The equation of state of the ionic Hubbard model on a chain with four-rings, hexagons and five sites per cell

Spin-½ electrons move on an infinite one-dimensional lattice with sites A, B, C, D and E in each cell. Each cell's bonds, with the far end's cell offset in brackets, are of four types:
  α: A–D
  β: B–C, C–E
  γ: B–D, E–D(1)
  δ: B–C(1), C–E(1)
Coordination numbers are 1 for A, 3 for B, D and E, and 4 for C.

  H = −Σ_bonds t T_ij + Σ_sites [U d_i + ε n_i],

with T_ij = Σ_σ (c†_iσ c_jσ + h.c.), n_i = n_i↑ + n_i↓ and d_i = n_i↑ n_i↓. Here t = 1 and U = 8; ε = −1 on A, B and E; ε = 1 on C and D. Let e(n) be the ground-state energy per site at n electrons per site. What do bounds on it prove about the chemical potential, the charge gap at n = 1 and phase separation?

Bounds are rounded outwards (lower ones down, upper ones up), and the lines' intercepts down. Percentages come from the printed numbers.

Lower bounds come from Anderson's argument. In a symmetry-averaged state equivalent terms have equal means, so one cell of H − μ Σ n_i has the same mean as any cluster operator h with the same total coefficient for each type of term. That mean is at least the lowest level of h over all particle numbers, or the sum of these if several clusters share h. The equivalent sites are B ~ E. The coefficients are optimized on the sites B0 C0 D0 C1 (I) and E0 A1 B1 D1 (II), and then on B0 C0 E0 A1 B1 C1 D1 E1, there with T_ij and S_i·S_j allowed on further pairs (S_i the spin at i), in 5 s a point. Sites are named by position, so B1 is site B of cell 1. Upper bounds are from matrix-product states of bond dimension up to 56. The gap between the two is given relative to the energy that the upper bound gains over uncorrelated sites, filled at random so as to minimize just the on-site terms.

At n = 1, with sites numbered from 1 as listed, the coefficients on four sites, at μ = 3.14, round to
  h on I = −2 T_12 − 1.18 T_13 − 2 T_14 + 16 d_1 + 4 d_2 + 4 d_4 + 1.22 d_3 − 8.28 n_1 − 1.07 n_2 − 1.07 n_4 − 0.03 n_3.
  h on II = −T_24 − 0.82(T_14 + T_34)/2 + 8 d_2 + 6.78 d_4 − 4.14 n_2 − 2.11 n_4.
With 0, 1, 2, … electrons the lowest levels are about 0.00, −9.39, −12.41, −12.993, −12.988, −11.79, −9.45, −4.86, 4.32 on I; 0.00, −4.56, −6.910, −6.950, −6.950, −6.950, −6.85, −3.11, 2.28 on II. The proved minima give e ≥ [−12.9929 − 6.9496 + 3.14 × 5]/5 ≥ −0.849. A separate certificate, not shown, has less rounded coefficients, and its own minima over all particle numbers give −0.848.

The table's other lower bounds, including all those on 8 sites, come from separate certificates that are not shown. Unless stated otherwise, what follows uses the better lower bound in each row. Each certificate holds at every density, as a line of slope μ below e(n).
n | lower bound, 4 sites | lower bound, 8 sites | upper bound | uncorrelated sites | gap | the better bound's line
1/5 | −0.670 | −0.629 | −0.546 | −0.200 | 24% | −0.049 − 2.9n
2/5 | −1.119 | −0.990 | −0.872 | −0.400 | 25% | −0.352 − 1.597n
4/5 | −1.264 | −1.137 | −0.935 | −0.400 | 38% | −1.883 + 0.932n
1 | −0.848 | −0.798 | −0.614 | −0.200 | 44% | −5.796 + 4.998n
6/5 | 0.297 | 0.414 | 0.602 | 1.200 | 31% | −7.293 + 6.422n
8/5 | 3.333 | 3.421 | 3.542 | 4.000 | 26% | −10.619 + 8.775n
9/5 | 5.364 | 5.376 | 5.460 | 5.800 | 25% | −14.102 + 10.821n
Exactly, e(0) = 0 and e(2) = 7.6.

Since e is convex, its slopes on either side of n lie between those of any chords to a lower and a higher density. The best chords give:
  n = 1/5: μ ≥ (−0.629 − 0)/0.2 ≥ −3.15 and μ ≤ (−0.872 + 0.629)/0.2 ≤ −1.21
  n = 2/5: μ ≥ (−0.990 + 0.546)/0.2 ≥ −2.22 and μ ≤ (−0.935 + 0.990)/0.4 ≤ 0.14
  n = 4/5: μ ≥ (−1.137 + 0.872)/0.4 ≥ −0.67 and μ ≤ (−0.614 + 1.137)/0.2 ≤ 2.62
  n = 1: μ ≥ (−0.798 + 0.935)/0.2 ≥ 0.68 and μ ≤ (0.602 + 0.798)/0.2 ≤ 7.00
  n = 6/5: μ ≥ (0.414 + 0.614)/0.2 ≥ 5.14 and μ ≤ (3.542 − 0.414)/0.4 ≤ 7.82
  n = 8/5: μ ≥ (3.421 − 0.602)/0.4 ≥ 7.04 and μ ≤ (5.460 − 3.421)/0.2 ≤ 10.20
  n = 9/5: μ ≥ (5.376 − 3.542)/0.2 ≥ 9.17 and μ ≤ (7.6 − 5.376)/0.2 ≤ 11.12
The charge gap at n = 1, the jump of the slope, is at most 7.00 − 0.68 = 6.32. Chords cannot show that it is positive.

If two densities coexist, e is linear between them. That rules out these pairs, and any that enclose them:
  0 and 2/5: mixed with weights 1/2 and 1/2, they have energy at least −0.495, but e(1/5) ≤ −0.546;
  1/5 and 4/5: mixed with weights 2/3 and 1/3, they have energy at least −0.799, but e(2/5) ≤ −0.872;
  2/5 and 1: mixed with weights 1/3 and 2/3, they have energy at least −0.862, but e(4/5) ≤ −0.935;
  4/5 and 6/5: mixed with weights 1/2 and 1/2, they have energy at least −0.362, but e(1) ≤ −0.614;
  1 and 8/5: mixed with weights 2/3 and 1/3, they have energy at least 0.608, but e(6/5) ≤ 0.602;
  6/5 and 9/5: mixed with weights 1/3 and 2/3, they have energy at least 3.722, but e(8/5) ≤ 3.542;
  8/5 and 2: mixed with weights 1/2 and 1/2, they have energy at least 5.510, but e(9/5) ≤ 5.460.

At a given μ the density minimizes e − μn. A line a + sn and a trial value Φ of e − μn then require a + (s − μ)n ≤ Φ.
  At μ = 0 the state with n = 4/5 reaches −0.935, so n ≥ (−0.935 + 0.352)/(−1.597) ≥ 0.36 and n ≤ (−0.935 + 5.796)/4.998 ≤ 0.98.
  At μ = 2.5 the state with n = 1 reaches −3.114, so n ≥ (−3.114 + 1.883)/(0.932 − 2.5) ≥ 0.78 and n ≤ (−3.114 + 7.293)/(6.422 − 2.5) ≤ 1.07.
  At μ = 5.5 the state with n = 1 reaches −6.114, so n ≥ (−6.114 + 1.883)/(0.932 − 5.5) ≥ 0.92 and n ≤ (−6.114 + 7.293)/(6.422 − 5.5) ≤ 1.28.
  At μ = 8 the state with n = 8/5 reaches −9.258, so n ≥ (−9.258 + 7.293)/(6.422 − 8) ≥ 1.24 and n ≤ (−9.258 + 14.102)/(10.821 − 8) ≤ 1.72.